Choosing moments to bound the energy of 1,10-phenanthroline in the Hubbard model

The molecule is C₁₂H₈N₂, with the SMILES c1cnc2c(c1)ccc1cccnc12. Its 14 heavy atoms, numbered in that order, have one π orbital each, and the 16 bonds are 1–2–3–4–5–6, 7–8–…–14, 1–6, 4–14, 5–7 and 9–14. The Hamiltonian is H = −t Σ hᵢⱼ + Σ εᵢnᵢ + U Σ nᵢ↑nᵢ↓, where hᵢⱼ = Σσ (c†ᵢσ cⱼσ + h.c.) hops along a bond. Here t = 1 and U = 2, so energies are in units of t. The site energy εᵢ is −0.5 on nitrogens 3 and 13, and 0 elsewhere.

E₀ is the lowest energy of this finite lattice model with 14 π electrons. Which of 10 families of constraints raise a lower bound on it most?

Bounds are rounded outwards (lower ones down, upper ones up), and in the table of candidates, shares between 1.5% and 2% are rounded down. Unless stated otherwise, gaps and percentages come from the printed numbers.

The Hückel levels are −2.504, −2.033, −1.618, −1.323, −1.263, −0.875, −0.659, 0.553, 0.618, 1.082, 1.278, 1.450, 1.904 and 2.391, so 14 free electrons close a shell below a gap of 1.212, at a total of −20.55. With the interaction, the best determinant found gives E₀ ≤ −13.515, and a matrix-product state of bond dimension 200 gives E₀ ≤ −14.410. Their difference, 0.895, serves as the correlation energy.

A ground state makes the matrix ⟨A†B⟩ positive semidefinite for A, B in any list of operators, and has ⟨A†(Σnᵢ − 14)⟩ = 0, so the least ⟨H⟩ under these conditions is a lower bound. The first list has 1, cᵢσ, nᵢ, nᵢ↑nᵢ↓, cᵢ↑cᵢ↓, the spins Sᵢ and their adjoints. Averaging over spin rotations and the twofold symmetry of H leaves 350 unknown moments, and the bound is −20.449. No state has the optimal moments found. They make atom 1 empty, single and double with probabilities p₀ = 0.000, p₁ = 1.000 and p₂ = 0.000, for which Cauchy–Schwarz limits √(⟨h₁₂⟩² + ⟨h₁₆⟩²) to √(8p₁)(√p₀ + √p₂) = 0.00, yet they have √(1.246² + 1.414²) = 1.88.

At atom 4 the equations of motion are
  [c₄↑, H] = −c₃↑ − c₅↑ − c₁₄↑ + 2n₄↓c₄↑,
  [n₄↓c₄↑, H] = 2n₄↓c₄↑ − (n₄↓c₃↑ − S⁻₄c₃↓ + c†₃↓c₄↑c₄↓) − (n₄↓c₅↑ − S⁻₄c₅↓ + c†₅↓c₄↑c₄↓) − (n₄↓c₁₄↑ − S⁻₄c₁₄↓ + c†₁₄↓c₄↑c₄↓).
They suggest some of these 10 candidates, each taken together with adjoints, spin-rotated images and i ↔ j:
- Hubbard operators: nᵢ↓cᵢ↑ on the 14 atoms
- bond hops: c†ᵢσ cⱼσ′ on the 16 bonds
- bond pairs: cᵢσ cⱼσ′ on the 16 bonds
- spin-dressed electrons: Sᶻᵢcⱼ↑ + S⁻ᵢcⱼ↓ on the 16 bonds
- charge-dressed electrons: nᵢcⱼ↑ on the 16 bonds
- pair-dressed holes: c†ⱼ↓cᵢ↑cᵢ↓ on the 16 bonds
- spin-3/2 operators: S⁺ᵢcⱼ↓ on the 16 bonds
- electron triples: cᵢ↑cᵢ↓cⱼ↑ on the 16 bonds
- two-site density matrices: ρ ⪰ 0 on the 16 bonds
- three-site density matrices: ρ ⪰ 0 on the 22 connected triples

Each round tries every candidate left. The table gives the share of the remaining gap that it closes, and the best is kept. A row ends when its family is kept, and too large means over 3500 moments. We stop after five rounds. Figures for sets whose bounds aren't printed use unrounded values.

candidate | round 1 | round 2 | round 3 | round 4 | round 5
Hubbard operators | 91%
bond hops | 78% | 0% | 3% | 1.9% | 3%
bond pairs | 40% | 0% | 0% | 2% | 1%
spin-dressed electrons | 0% | 54%
charge-dressed electrons | 55% | 23% | 4% | 14% | too large
pair-dressed holes | 44% | 8% | 1% | 17%
spin-3/2 operators | 0% | 0% | 4% | 0% | 0%
electron triples | 0% | 0% | 0% | 0.1% | 1%
two-site density matrices | 29% | 0% | <0.1% | 0% | 0%
three-site density matrices | 66% | 12% | 6%

round | added | moments | largest block | seconds for the kept set | E₀ ≥ | gap/correlation energy
1 | Hubbard operators | 490 | 14 | 0.4 | −14.938 | 59%
2 | spin-dressed electrons | 1110 | 30 | 1.8 | −14.654 | 27%
3 | three-site density matrices | 1737 | 30 | 6.2 | −14.640 | 26%
4 | pair-dressed holes | 2628 | 46 | 14 | −14.600 | 21%
5 | bond hops | 3062 | 46 | 22 | −14.594 | 21%

The spin-dressed electrons work together with the Hubbard operators: they raise the bound by under 0.001 in round 1, but by 0.284 in round 2. Once the Hubbard operators are in, the gain from bond hops falls from 4.734 to under 0.001. Leaving one family out of the final set multiplies its gap by 2.6 (Hubbard operators), 1.74 (spin-dressed electrons), 1.20 (three-site density matrices), 1.22 (pair-dressed holes) and 1.03 (bond hops).

Here are some uncertified moments of the optima found, beside the symmetry-averaged trial state's. Spin correlations are left out where the energy needn't fix them yet.

moment | round 1 | round 2 | round 5 | trial state
⟨n₁⟩ | 0.993 | 0.991 | 0.992 | 0.991
⟨n₂⟩ | 0.961 | 0.962 | 0.961 | 0.958
⟨n₃⟩ | 1.101 | 1.109 | 1.108 | 1.113
⟨n₄⟩ | 0.972 | 0.976 | 0.975 | 0.975
⟨n₅⟩ | 0.994 | 0.990 | 0.991 | 0.991
⟨n₆⟩ | 0.985 | 0.979 | 0.979 | 0.976
⟨n₇⟩ | 0.995 | 0.994 | 0.995 | 0.995
⟨n₁↑n₁↓⟩ | 0.150 | 0.164 | 0.168 | 0.177
⟨n₂↑n₂↓⟩ | 0.135 | 0.150 | 0.153 | 0.162
⟨n₃↑n₃↓⟩ | 0.205 | 0.226 | 0.230 | 0.243
⟨n₄↑n₄↓⟩ | 0.150 | 0.170 | 0.173 | 0.185
⟨n₅↑n₅↓⟩ | 0.164 | 0.179 | 0.182 | 0.193
⟨n₆↑n₆↓⟩ | 0.139 | 0.153 | 0.158 | 0.168
⟨n₇↑n₇↓⟩ | 0.142 | 0.159 | 0.164 | 0.174
⟨h₁₂⟩ | 1.184 | 1.183 | 1.182 | 1.180
⟨h₁₆⟩ | 1.293 | 1.315 | 1.318 | 1.341
⟨h₂₃⟩ | 1.280 | 1.301 | 1.305 | 1.328
⟨h₃₄⟩ | 1.111 | 1.113 | 1.118 | 1.111
⟨h₄₅⟩ | 1.006 | 1.033 | 1.030 | 1.072
⟨h₄,₁₄⟩ | 0.902 | 0.900 | 0.905 | 0.882
⟨h₅₆⟩ | 1.079 | 1.090 | 1.096 | 1.095
⟨S₁·S₂⟩ | – | −0.239 | −0.225 | −0.207
⟨S₁·S₆⟩ | – | −0.292 | −0.281 | −0.271
⟨S₂·S₃⟩ | – | −0.283 | −0.273 | −0.263
⟨S₃·S₄⟩ | – | −0.208 | −0.197 | −0.177
⟨S₄·S₅⟩ | – | −0.179 | −0.157 | −0.160
⟨S₄·S₁₄⟩ | – | −0.142 | −0.128 | −0.105

With the multipliers checked in interval arithmetic, the families kept give −14.594 ≤ E₀ ≤ −14.410. For other values of U, here is the bracket with the first list and Hubbard operators, and the share of it that one more family closes.

U | 1 | 4 | 8 | 16
E₀ ≤ | −17.248 | −10.161 | −6.122 | −3.652
E₀ ≥ | −17.402 | −11.488 | −7.762 | −4.796
bond hops | 0% | 0% | 0% | 0%
bond pairs | 0% | 0% | 0% | 0%
spin-dressed electrons | 51% | 50% | 50% | 53%
charge-dressed electrons | 24% | 20% | 19% | 16%
pair-dressed holes | 9% | 6% | 4% | 2%
spin-3/2 operators | 0% | 0% | 0% | 0%
electron triples | 0% | 0% | 0% | 0%
two-site density matrices | 0% | 0% | 0% | 0%
three-site density matrices | 10% | 16% | 26% | 38%